Is there a complete gap above band 1 of a tetragonal lattice with space group P4mm?

An atom in the infinite continuum has H = −∇² + V with

V = −0.4 cos z − 0.4 sin z + 0.3 (cos x cos z + cos y cos z).

The coordinates are the phases bᵢ·r of the cell's reciprocal basis, so ∇² = ∂x² + ∂y² + 0.75∂z², with energies in units of ħ²b₁²/2m. Reciprocal vectors G = (h, j, l) have integer entries, and |G|² = h² + j² + 0.75l². Bound Δ = min E₂(k) − max E₁(k), over the whole Brillouin zone of the primitive cell.

Bounds are rounded outwards (lower ones down, upper ones up), and squared distances are rounded up. Percentages and bounds on Δ come from the printed numbers, unless marked “before rounding” or “by slope”.

Term by term V ≥ −(0.4×1 + 0.4×1 + 0.3×2) = −1.4, and subdividing the cell proves V ≥ v = −1.08. Treated as separate oscillators (uncertified), the wells give Δ ≈ 0.18.

well at (in units of π) | per primitive cell | V | curvatures κ | quanta √(2κ) | lowest level
(1, 1, 0.12) | 1 | −1.08 | 0.279, 0.279, 0.808 | 0.747, 0.747, 1.27 | 0.30
(0, 0, 0.65) | 1 | −0.45 | 0.134, 0.134, 0.335 | 0.518, 0.518, 0.819 | 0.48

Symmetry and time reversal leave 1/16 of the zone, a polyhedron with corners Γ = (0, 0, 0), Z = (0, 0, 1/2), X = (1/2, 0, 0), R = (1/2, 0, 1/2), M = (1/2, 1/2, 0) and A = (1/2, 1/2, 1/2), where |k|² ≤ 11/16. Plane waves up to a cutoff give upper bounds. On the rest H(k) ≥ d(G) = (|G| − |k|max)² − 1.08. If every d exceeds 0.7, subtracting Σ V|G⟩⟨G|V/(d − 0.7) over them (Schur) gives a lower matrix, whose levels below 0.7 are lower bounds at every k. Where a coarse search puts the edges, the two matrices give:

G² up to | waves | least d | E₁ at A | E₂ at X
3 | 29 | (√4 − 0.829)² − 1.08 ≈ 0.3 | ≤ 0.2259, no lower bound | ≤ 0.1083, no lower bound
5.75 | 81 | (√6.75 − 0.829)² − 1.08 ≈ 2.0 | [0.1887, 0.1930] | [0.10367, 0.10423]
9.75 | 147 | (√10 − 0.829)² − 1.08 ≈ 4.4 | [0.191211, 0.191281] | [0.1040629, 0.1040667]

With 147 waves, the symmetry points and corners show that Δ ≤ 0.1041 − 0.1912 = −0.0871:

k | levels for V = 0 | E₁ | E₂
Γ | 0, 3/4 (×2) | [−0.2067, −0.2066] | [0.5936, 0.5937]
Z | 3/16 (×2) | [−0.1713, −0.1712] | [0.3660, 0.3661]
X | 1/4 (×2) | [−0.0129, −0.0128] | [0.1040, 0.1041]
R | 7/16 (×4) | [0.0135, 0.0136] | [0.1522, 0.1523]
M | 1/2 (×4) | [0.1715, 0.1716] | [0.3140, 0.3141]
A | 11/16 (×8) | [0.1912, 0.1913] | [0.3515, 0.3516]

In between, use that H(k) − |k|² is affine in k. Cut the domain into eight cells and freeze the lowest state of each centre. Its energy is at least E₁ and convex in k, so the corners prove E₁ ≤ 0.3050:

corners (worst 6 cells) | top Ritz value there
(1/4, 1/4, 1/4), Z, R, A | −0.0358, −0.1506, 0.0664, 0.3050
(1/4, 1/4, 1/4), (1/2, 1/4, 1/4), M, A | −0.0224, 0.0831, 0.2628, 0.3045
(1/4, 1/4, 1/4), (1/2, 1/4, 1/4), R, A | −0.0150, 0.0885, 0.0535, 0.2829
Γ, X, M, (1/4, 1/4, 1/4) | −0.1921, 0.0323, 0.2733, −0.0520
(1/4, 1/4, 1/4), X, M, (1/2, 1/4, 1/4) | −0.0272, 0.0183, 0.2508, 0.0869
Γ, X, R, (1/4, 1/4, 1/4) | −0.1763, 0.0467, 0.1401, −0.0663

For E₂, cut the domain afresh, and in each cell add to the lower matrix a large multiple of the projector on the centre's lowest state. That has rank one, so the least eigenvalue μ is still at most E₂. For any point c, μ − |k − c|² is concave in k, so its least value at the corners bounds the whole cell. With rounded entries this gives E₂ ≥ 0.0530:

corners (worst 6 cells) | μ there | c | squared distance to c | least difference
(1/4, 1/4, 1/4), X, M, A | 0.3810, 0.0873, 0.2572, 0.2880 | (0.5, 0.14, 0.14) | 0.0837, 0.0343, 0.1443, 0.2268 | 0.0530
Γ, X, M, (1/4, 1/4, 1/4) | 0.5915, 0.0634, 0.2321, 0.4042 | (0.5, 0.08, 0) | 0.2564, 0.0064, 0.1764, 0.1383 | 0.0557
Γ, X, (1/4, 0, 1/4), (1/4, 1/4, 1/4) | 0.5892, 0.0593, 0.3658, 0.4038 | X | 0.2500, 0, 0.1094, 0.1719 | 0.0593
(1/4, 1/4, 1/4), X, R, (1/2, 1/4, 1/4) | 0.3871, 0.0874, 0.1328, 0.1680 | (0.5, 0, 0.19) | 0.1277, 0.0271, 0.0721, 0.0652 | 0.0603
(1/4, 0, 1/4), X, (1/2, 0, 1/4), (1/4, 1/4, 1/4) | 0.3618, 0.0715, 0.0907, 0.4055 | (0.5, 0, 0.07) | 0.0868, 0.0037, 0.0243, 0.1493 | 0.0664
Γ, Z, R, A | 0.5338, 0.3508, 0.1014, 0.2569 | (0.5, 0.09, 0.5) | 0.4456, 0.2581, 0.0081, 0.1681 | 0.0882

Conversely, E₁ ≥ 0.191211 at A and E₂ ≤ 0.1040667 at X, so Δ ≤ −0.0871443. The slack is the distance to that, as a share of its size. Now bisect the worst cell repeatedly, each half keeping its parent's bound if that is better. Here the corner values and distances aren't rounded. For comparison, the last column uses only that √(E + 1.08) has slope at most 1 in k, with at least as many cells.

cells | max E₁ ≤ | min E₂ ≥ | Δ ≥ | slack | time | Δ ≥, by slope
3 + 3 | 0.3929 | 0.0343 | −0.3586 | 312% | 0.2 s | −1.7593
8 + 8 | 0.3050 | 0.0552 | −0.2498 | 187% | 0.6 s | −1.2608
40 + 40 | 0.2230 | 0.0893 | −0.1337 | 53% | 2.9 s | −0.6799
200 + 200 | 0.19149 | 0.10366 | −0.08783 | 0.79% | 16 s | −0.3366
200 + 800 | 0.19149 | 0.10406 | −0.08743 | 0.33% | 56 s | −0.1928

So −0.08743 ≤ Δ ≤ −0.0871443, and the bands overlap. Before rounding, the cutoff's uncertainty in the two levels behind the upper bound makes up 26% of this interval. Discarding the cells whose bounds rule them out puts the maximum within 0.33 of A and the minimum within 0.0062 of X, up to symmetry, so the overlap is indirect.

The same proof at other depths gives:

V scaled by | max E₁ | min E₂ | Δ
0.5 | [0.4596, 0.4603] | [0.2089, 0.2102] | [−0.2514, −0.2494]
1 | [0.191211, 0.19149] | [0.10406, 0.1040667] | [−0.08743, −0.0871443]
1.5 | [−0.1066, −0.1056] | [−0.0461, −0.0457] | [0.0595, 0.0609]
2 | [−0.4259, −0.4240] | [−0.2250, −0.2244] | [0.1990, 0.2015]

The gap opens between 1 and 1.5 times this depth.